The Hartree–Fock weight in porphine, from energy moments

Porphine, C₂₀H₁₄N₄, has the SMILES c1cc2cc3ccc(cc4ccc(cc5ccc(cc1n2)[nH]5)n4)[nH]3, whose order numbers its heavy atoms. It is held planar, with these (y, z) in Å and their images under y → −y and z → −z: C1 (−0.68, −4.26), C3 (1.09, −2.86), C4 (2.42, −2.44), C5 (2.90, −1.13), C6 (4.26, −0.69), N21 (0, −2.03), N22 (−2.12, 0). Hydrogens lie on the outer bisectors, with C–H = 1.09 Å and N–H = 1.01 Å. Ĥ is the Coulomb Hamiltonian of 26 π electrons (136 more are frozen) in 15 orbitals: π₁² π₂² π₃² π₄² π₅² π₆² π₇² π₈² π₉² π₁₀² π₁₁² π₁₂² π₁₃² of Hartree–Fock (RHF) in 6-31G, and the lowest 2 of the 11 virtual π combinations closest to the STO-3G space. Its rounded integrals define a finite-basis problem, not the continuum one. Energies are in mEh, with totals counted from E(RHF) = −982.850 Eh. The Fock levels are π₁ −594 (16% each on N22 and N24), π₂ −587 (19% each on N22 and N24), π₃ −548 (12% each on N21 and N23), π₄ −530 (11% each on N21 and N23), π₅ −440, π₆ −381, π₇ −373, π₈ −373, π₉ −369, π₁₀ −337, π₁₁ −331 (19% each on N21 and N23), π₁₂ −236, π₁₃ −232, π₁₄ 67 and π₁₅ 68. Percentages are uncertified weights of orbitals on atoms and, below, of vectors in excitations i → a of the RHF determinant (only the largest are listed).

ψ is the lowest of 1094 ¹Ag states (in D₂h), with energy E₀. Bound w = |⟨Φ|ψ⟩|², for the RHF determinant Φ, from its Lanczos coefficients a_k (diagonal) and b_k, which encode its energy moments, and a sharp floor under the second level. Bounds are rounded outwards. Widths are taken from the printed bounds; other table entries, intermediate steps and diagnostics use unrounded values.

As exceptions, (V/D)², the share of the variance and the share of the slack come from the printed numbers.

The second ¹Ag level (60% π₁₁ → π₁₄), rounded down, is β = 212. A verified Cholesky factorization of Ĥ − β plus a rank-one term proves that only ψ lies below it (this step needs the whole matrix, and is not timed below). So w is Φ's whole weight below 212. These are the heaviest excitations in ψ, each with the norm V and mean energy D of its part of ĤΦ, and the first-order weight (V/D)² (all uncertified):
excitation | coupling V | energy D | (V/D)² | weight in ψ
π₁₂ π₁₃ → π₁₄ π₁₅ | 85 | 466 | 0.033 | 0.023
π₁₂² → π₁₄² | 43 | 360 | 0.014 | 0.0077
π₁₃² → π₁₅² | 38 | 359 | 0.011 | 0.0055
π₁₂² → π₁₅² | 34 | 376 | 0.0082 | 0.0033
π₁₃² → π₁₄² | 35 | 370 | 0.0089 | 0.0033

Their V² make up 54% of the variance, b₁² = 154.21². With a₁ = 0, Cantelli's inequality gives w ≥ 212²/(212² + 154.21²) ≈ 0.653. Next, a₂ = 760.23, so the Ritz values are 380.115 ∓ √(380.115² + 154.21²) = −30.09 and 790.32. As E₀ is below the first, averaging (Ĥ − 790.32)² in Φ gives w ≤ (154.21² + 790.32²)/820.41² ≈ 0.964 (Gauss). For the other side, the pivots of the Lanczos matrix minus β start from d₁ = −212, with d₂ = 760.23 − 212 + 154.21²/212 = 660.4. Closing the chain with a* = β + b₂²/d₂ = 212 + 350.45²/660.4 = 398.0 makes β an eigenvalue, with the levels −45, 212 and 991.2 (Gauss–Radau) and the lowest eigenvector (1, −0.2920, 0.2310). No spectrum with these moments has less weight below β (Chebyshev–Markov–Stieltjes), so w ≥ 1/(1 + 0.2920² + 0.2310²) ≈ 0.878.

Repeating this for 8 steps (5 ms to find a_k and b_k), the lowest levels also enclose E₀ (Lehmann, Ritz). The last column uses the uncertified w = 0.94239:
k | a_k | b_k | d_k | a* | E₀ ≥ | E₀ ≤ | w ≥ | w ≤ | width/(1 − w)
1 | 0 | 154 | −212 | 100 | −112.2 | 0 | 0.653 | 1 | 6.0
2 | 760 | 350 | 660 | 398 | −45.1 | −30.0 | 0.878 | 0.964 | 1.5
3 | 1134 | 501 | 736 | 553 | −37.6 | −34.4 | 0.924 | 0.949 | 0.43
4 | 1546 | 586 | 993 | 558 | −35.89 | −35.27 | 0.9381 | 0.9441 | 0.10
5 | 1534 | 588 | 976 | 566 | −35.56 | −35.43 | 0.9415 | 0.9430 | 0.026
6 | 1393 | 643 | 826 | 712 | −35.503 | −35.471 | 0.94219 | 0.94263 | 0.0076
7 | 1365 | 663 | 654 | 885 | −35.494 | −35.483 | 0.94233 | 0.94249 | 0.0028
8 | 1487 | 622 | 602 | 854 | −35.4907 | −35.4876 | 0.942371 | 0.942425 | 0.00094

At k = 3, 74% of the slack is in the lower bound, whose spectrum puts 0.041 at 212. The true second level has 0.00049, and the heaviest excited levels have 0.0055 at 442 (40% π₂ → π₁₅), 0.0099 at 455 (22% π₁₂ π₁₃ → π₁₄ π₁₅) and 0.0059 at 467 (14% π₁₀ π₁₃ → π₁₄ π₁₅), uncertified. Lowering β to 88 or 14 would leave w ≥ 0.874 or 0.650. Knowing E₀ = −35.49 would give Eckart's w ≥ 212/247.49 ≈ 0.856, and Gordon's w ≤ 1/(1 + (35.49/154.21)²) ≈ 0.950, and then [0.930, 0.944] at k = 2, [0.9401, 0.9427] at k = 3 and [0.94197, 0.94250] at k = 4.